Building the Kantorovich potential of five electrons on 11 sites of a square lattice

A finite lattice model has five electrons, at most one per site. The sites are A (1,0), B (2,0), C (0,1), D (1,1), E (2,1), F (0,2), G (1,2), H (2,2), J (3,2), K (2,3), L (3,3):

    A B
  C D E
  F G H J
      K L

The Coulomb pair energy 60/r is rounded to w = 60, 42, 30, 27, 21, 20, 19, 17 at squared distances r² = 1, 2, 4, 5, 8, 9, 10, 13. The mean occupations are ρ = A 0.6, B 0.4, C 0.6, D 0.4, E 0.2, F 0.6, G 0.2, H 0.2, J 0.6, K 0.6, L 0.6. A plan is a mixture of configurations (lists of occupied sites) with these means, and V is the least mean repulsion of any plan. No quantum state with these occupations has less.

The pair energies are
   B  C  D  E  F  G  H  J  K  L
A 60 42 60 42 27 30 27 21 19 17
B    27 42 60 21 27 30 27 20 19
C       60 30 60 42 27 19 21 17
D          60 42 60 42 27 27 21
E             27 42 60 42 30 27
F                60 30 20 27 19
G                   60 30 42 27
H                      60 60 42
J                         42 60
K                            60

Given any potential u on the sites, call a configuration's repulsion minus its sum of u its net energy. If c is the lowest of the 462 net energies, averaging gives V ≥ c + Σ u_i ρ_i. Start from the potential of ρ less the one unit of charge nearest the site (its own first), rounded: u = A 119, B 109, C 126, D 155, E 139, F 116, G 146, H 152, J 121, K 123, L 115. The lowest is BDFHL, with c = 308 − 109 − 155 − 116 − 152 − 115 = −339, so V ≥ −339 + 625 = 286.

If every lowest configuration has at most k electrons in a set S, but ρ(S) > k, raising u on S by δ gains δ(ρ(S) − k), until a fuller configuration ties. Each step scans many sets for an S with a large gain. It lists the configurations that are lowest, then one that ties with them soonest and its present net energy.
1. S = CEFJKL has ρ = 3.2 but gets 2 from BDFHL. AEFJK has 4 there, at 297 − 119 − 139 − 116 − 121 − 123 = −321, so δ = 18/2 = 9. Now u = (119, 109, 135, 155, 148, 125, 146, 152, 130, 132, 124), c = −357, V ≥ 296.8.
2. S = ACDFJL has ρ = 3.4 but gets 3 from AEFJK, BDFHL. ACGJL has 4 there, at 305 − 119 − 135 − 146 − 130 − 124 = −349, so δ = 8. Now u = (127, 109, 143, 163, 148, 133, 146, 152, 138, 132, 132), c = −381, V ≥ 300.
3. S = KL has ρ = 1.2 but gets 1 from ACGJL, ADFJK, AEFJK, BDFHL. ACEKL has 2 there, at 305 − 127 − 143 − 148 − 132 − 132 = −377, so δ = 4. Now u = (127, 109, 143, 163, 148, 133, 146, 152, 138, 136, 136), c = −385, V ≥ 300.8.
4. S = CF has ρ = 1.2 but gets 1 from ACEKL, ACGJL, ADFJK, AEFJK, AEFKL, BDFHL. ACFHL has 2 there, at 308 − 127 − 143 − 133 − 152 − 136 = −383, so δ = 2. Now u = (127, 109, 145, 163, 148, 135, 146, 152, 138, 136, 136), c = −387, V ≥ 301.2.
5. S = BCFGK has ρ = 2.4 but gets 2 from ACEKL, ACFHL, ACGJL, ADFJK, AEFJK, AEFKL, BDFHL. BDFJK has 3 there, at 295 − 109 − 163 − 135 − 138 − 136 = −386, so δ = 1. Now u = (127, 110, 146, 163, 148, 136, 147, 152, 138, 137, 136), c = −389, V ≥ 301.6.

The lowest configurations can now be mixed into ρ, and such a plan attains the bound:
probability | configuration | repulsion | sum of u
0.4 | BDFJK | 42 + 21 + 27 + 20 + 42 + 27 + 27 + 20 + 27 + 42 = 295 | 684
0.2 | ACEKL | 42 + 42 + 19 + 17 + 30 + 21 + 17 + 30 + 27 + 60 = 305 | 694
0.2 | ACFHL | 42 + 27 + 27 + 17 + 60 + 27 + 17 + 30 + 19 + 42 = 308 | 697
0.2 | ACGJL | 42 + 30 + 21 + 17 + 42 + 19 + 17 + 30 + 27 + 60 = 305 | 694
Hence V = 0.4·295 + 0.2·305 + 0.2·308 + 0.2·305 = 301.6, which is 83.12 below the mean field, Σ_{i<j} w_ij ρ_i ρ_j = 384.72. Relative to that 83.12, the gap was 19% initially, 5.8% after step 1, 0.96% after step 3 and 0.48% after step 4.

An error in the potential leaves the bound valid, at this price:
change | a lowest configuration | change in c | change in Σ u_i ρ_i | loss
u_A + 5 | ACEKL | −5 | 3 | 2
u_A − 5 | BDFHL | 0 | −3 | 3
u_F + 5 | ACFHL | −5 | 3 | 2
u_F − 5 | ACEKL | 0 | −3 | 3
u_K + 5 | ACEKL | −5 | 3 | 2
u_K − 5 | ACFHL | 0 | −3 | 3
u_B + 5 | BDFHL | −5 | 2 | 3
u_B − 5 | ACEKL | 0 | −2 | 2